Order of two Bloch levels at Γ in a hexagonal lattice with space group P3̄m1

A particle in the infinite continuum has H = −∇² + V, with

V = 0.3 C₁ − 0.05 C₂
C₁ = cos z
C₂ = cos(x − 2z) + cos(y + 2z) + cos(x − y + 2z)

The coordinates are the phases bᵢ·r of the cell's reciprocal basis, so ∇² = ∂x² + ∂x∂y + ∂y² + 0.25∂z², with energies in units of ħ²b₁²/2m. Reciprocal vectors G = (h, j, l) have integer entries, and |G|² = h² + hj + j² + 0.25l².

At Bloch vector k = (0, 0, 0), sector A is even under (x, y, z) → (−x, −y, −z), and odd under (x, x − y, z). Sector B is odd under (−y, −x, z) and (−x, −y, −z). Bound their lowest levels, E_A and E_B, and Δ = E_B − E_A.

Bounds are rounded outwards (lower ones down, upper ones up). Percentages, and bounds on Δ for this V, come from the printed numbers.

Term by term, V ≥ v = −(0.3×1 + 0.05×3) = −0.45.

Sector A has symmetrized waves of kinetic energy 1, 1.25, 1.25, …, of which twelve are needed.

function | kinetic energy t | mean square
f₁ = cos y − cos(x − y) | 1 | 1
f₂ = cos(y + z) − cos(x − y + z) | 1.25 | 1
f₃ = cos(y − z) − cos(x − y − z) | 1.25 | 1
f₄ = cos(y + 2z) − cos(x − y + 2z) | 2 | 1
f₅ = cos(y − 2z) − cos(x − y − 2z) | 2 | 1
f₆ = cos(2x − y − z) − cos(x + y − z) | 3.25 | 1
f₇ = cos(y − 3z) − cos(x − y − 3z) | 3.25 | 1
f₈ = sin(x − 2y) sin z | 3.25 | 1/4
f₉ = cos(2x − y − 2z) − cos(x + y − 2z) | 4 | 1
f₁₀ = sin(x − 2y) sin 2z | 4 | 1/4
f₁₁ = cos(2y + 2z) − cos(2x − 2y + 2z) | 5 | 1
f₁₂ = cos(2y + 3z) − cos(2x − 2y + 3z) | 6.25 | 1

C₁f₁ = (1/2) f₂ + (1/2) f₃
C₂f₁ = −(1/2) f₅ − (1/2) f₉ − f₁₀ + (1/2) f₁₁
Vf₁ = 0.15 f₂ + 0.15 f₃ + 0.025 f₅ + 0.025 f₉ + 0.05 f₁₀ − 0.025 f₁₁
C₁f₂ = (1/2) f₁ + (1/2) f₄
C₂f₂ = −(1/2) f₆ − (1/2) f₇ − f₈ + (1/2) f₁₂
Vf₂ = 0.15 f₁ + 0.15 f₄ + 0.025 f₆ + 0.025 f₇ + 0.05 f₈ − 0.025 f₁₂

So f₁ has energy θ = 1, and squared couplings (after normalization) w₂ = 0.15² = 0.0225, w₃ = 0.15² = 0.0225, w₅ = 0.025² = 0.000625, w₉ = 0.025² = 0.000625, w₁₀ = 0.05²/4 = 0.000625 and w₁₁ = 0.025² = 0.000625. Orthogonal to f₁ and f₂, H ≥ t + v ≥ 1.25 − 0.45 = 0.8. So E = 0.708 is a lower bound if the Schur complement of H − E on f₁ and f₂ is nonnegative. Each other function lowers that by at most the product of its couplings over t + v − E, which leaves [[a, b], [b, c]], with
a = 0.292 − 0.0225/0.092 − 0.000625/0.842 − 0.00125/2.842 − 0.000625/3.842 ≥ 0.046
c = 0.542 − 0.0225/0.842 − 0.001875/2.092 − 0.000625/5.092 ≥ 0.5142
b = 0.15
As a > 0 and ac ≥ b², E_A ≥ 0.708. From above, f₁ + u f₂ has energy (1 + 0.3 u + 1.25 u²)/(1 + u²), and u = −0.47 gives E_A ≤ 0.930.

Sector B starts at t = 1, 1.25, 1.25, …, of which ten are needed.

function | t | mean square
g₁ = sin x + sin y | 1 | 1
g₂ = sin(x + z) + sin(y − z) | 1.25 | 1
g₃ = sin(x − z) + sin(y + z) | 1.25 | 1
g₄ = sin(x + 2z) + sin(y − 2z) | 2 | 1
g₅ = sin(2x − y + 2z) − sin(x − 2y + 2z) | 4 | 1
g₆ = sin(x + y) cos 2z | 4 | 1/4
g₇ = sin(2x − z) + sin(2y + z) | 4.25 | 1
g₈ = sin(2x − 2z) + sin(2y + 2z) | 5 | 1
g₉ = sin(2x − y + 3z) − sin(x − 2y + 3z) | 5.25 | 1
g₁₀ = sin(x + y) cos 3z | 5.25 | 1/4

C₁g₁ = (1/2) g₂ + (1/2) g₃
C₂g₁ = (1/2) g₄ + (1/2) g₅ + g₆ + (1/2) g₈
Vg₁ = 0.15 g₂ + 0.15 g₃ − 0.025 g₄ − 0.025 g₅ − 0.05 g₆ − 0.025 g₈
C₁g₂ = (1/2) g₁ + (1/2) g₄
C₂g₂ = (1/2) g₂ + (1/2) g₇ + (1/2) g₉ + g₁₀
Vg₂ = 0.15 g₁ − 0.025 g₂ + 0.15 g₄ − 0.025 g₇ − 0.025 g₉ − 0.05 g₁₀

Here θ = 1, and w₂ = 0.15² = 0.0225, w₃ = 0.15² = 0.0225, w₄ = 0.025² = 0.000625, w₅ = 0.025² = 0.000625, w₆ = 0.05²/4 = 0.000625 and w₈ = 0.025² = 0.000625. Keeping g₁ and g₂, with E = 0.707 below 1.25 − 0.45:
a = 0.293 − 0.0225/0.093 − 0.000625/0.843 − 0.00125/2.843 − 0.000625/3.843 ≥ 0.0497
c = 0.518 − 0.0225/0.843 − 0.000625/3.093 − 0.00125/4.093 ≥ 0.4908
|b| = |0.15 + 0.00375/0.843| ≤ 0.1545
As a > 0 and ac ≥ b², E_B ≥ 0.707. From above, g₁ + u g₂ has energy (1 + 0.3 u + 1.225 u²)/(1 + u²), and u = −0.5 gives E_B ≤ 0.925.

So far −0.223 ≤ Δ ≤ 0.217, which leaves the order open. Now let P project on a sector's n functions of least kinetic energy, listed above or not. Ritz's upper bound ignores the rest. Schur's lower bound keeps the couplings to them, but lowers V to −0.45 among them. Aronszajn's lowers W = V + 0.45 ≥ 0 to WP(PWP)⁻¹PW, and also bounds the second level, which Temple's inequality needs.

sector | n | Ritz (upper) | Schur | Aronszajn | Temple | (upper − best lower)/splitting | time
A | 1 | 1.00 | 0.66 | 0.73 | no bound | 2506% | 3 ms
A | 3 | 0.8818 | 0.8752 | 0.8758 | 0.8643 | 56% | 3 ms
A | 11 | 0.87824 | 0.87765 | 0.87766 | 0.87325 | 5.4% | 4 ms
A | 26 | 0.87771480 | 0.87771406 | 0.87771407 | 0.87770196 | 0.0068% | 8 ms
A | 60 | 0.87771413 | 0.87771411 | 0.87771411 | 0.87771377 | 0.00019% | 12 ms
B | 1 | 1.00 | 0.66 | 0.73 | no bound | 2506% | 4 ms
B | 3 | 0.876 | 0.861 | 0.863 | 0.841 | 121% | 4 ms
B | 7 | 0.86771 | 0.86684 | 0.86686 | 0.86094 | 7.9% | 4 ms
B | 16 | 0.86716 | 0.86692 | 0.86692 | 0.86461 | 2.2% | 5 ms
B | 41 | 0.86693958 | 0.86693920 | 0.86693921 | 0.86693217 | 0.0034% | 8 ms
B | 93 | 0.86693924 | 0.86693923 | 0.86693923 | 0.86693919 | 9.3×10⁻⁵% | 22 ms

Hence −0.01077490 ≤ Δ ≤ −0.01077487, and B is lower. Among all the levels at this k (uncertified), E_A is shared by bands 8 and 9 and E_B is shared by bands 5 and 6.

First-order perturbation theory gives Δ = 0, missing the splitting. Second order gives 1 − 0.045/0.25 − 0.000625/1 − 0.00125/3 − 0.000625/4 ≈ 0.8188 for A, which is provably too low, by about 547% of |Δ|. For B it gives 1 − 0.045/0.25 − 0.000625/1 − 0.00125/3 − 0.000625/4 ≈ 0.8188, which is provably too low, by about 447% of |Δ|.

By Hellmann–Feynman, ⟨C⟩ is a level's slope in that term's amplitude. Every term has mean 0 in f₁ and g₁. The means in the converged states are uncertified.

term | mean in state A | in state B
C₁ | −0.64 | −0.67
C₂ | −0.05 | 0.16

Removing any one term leaves a proved |Δ| ≤ 0.000001.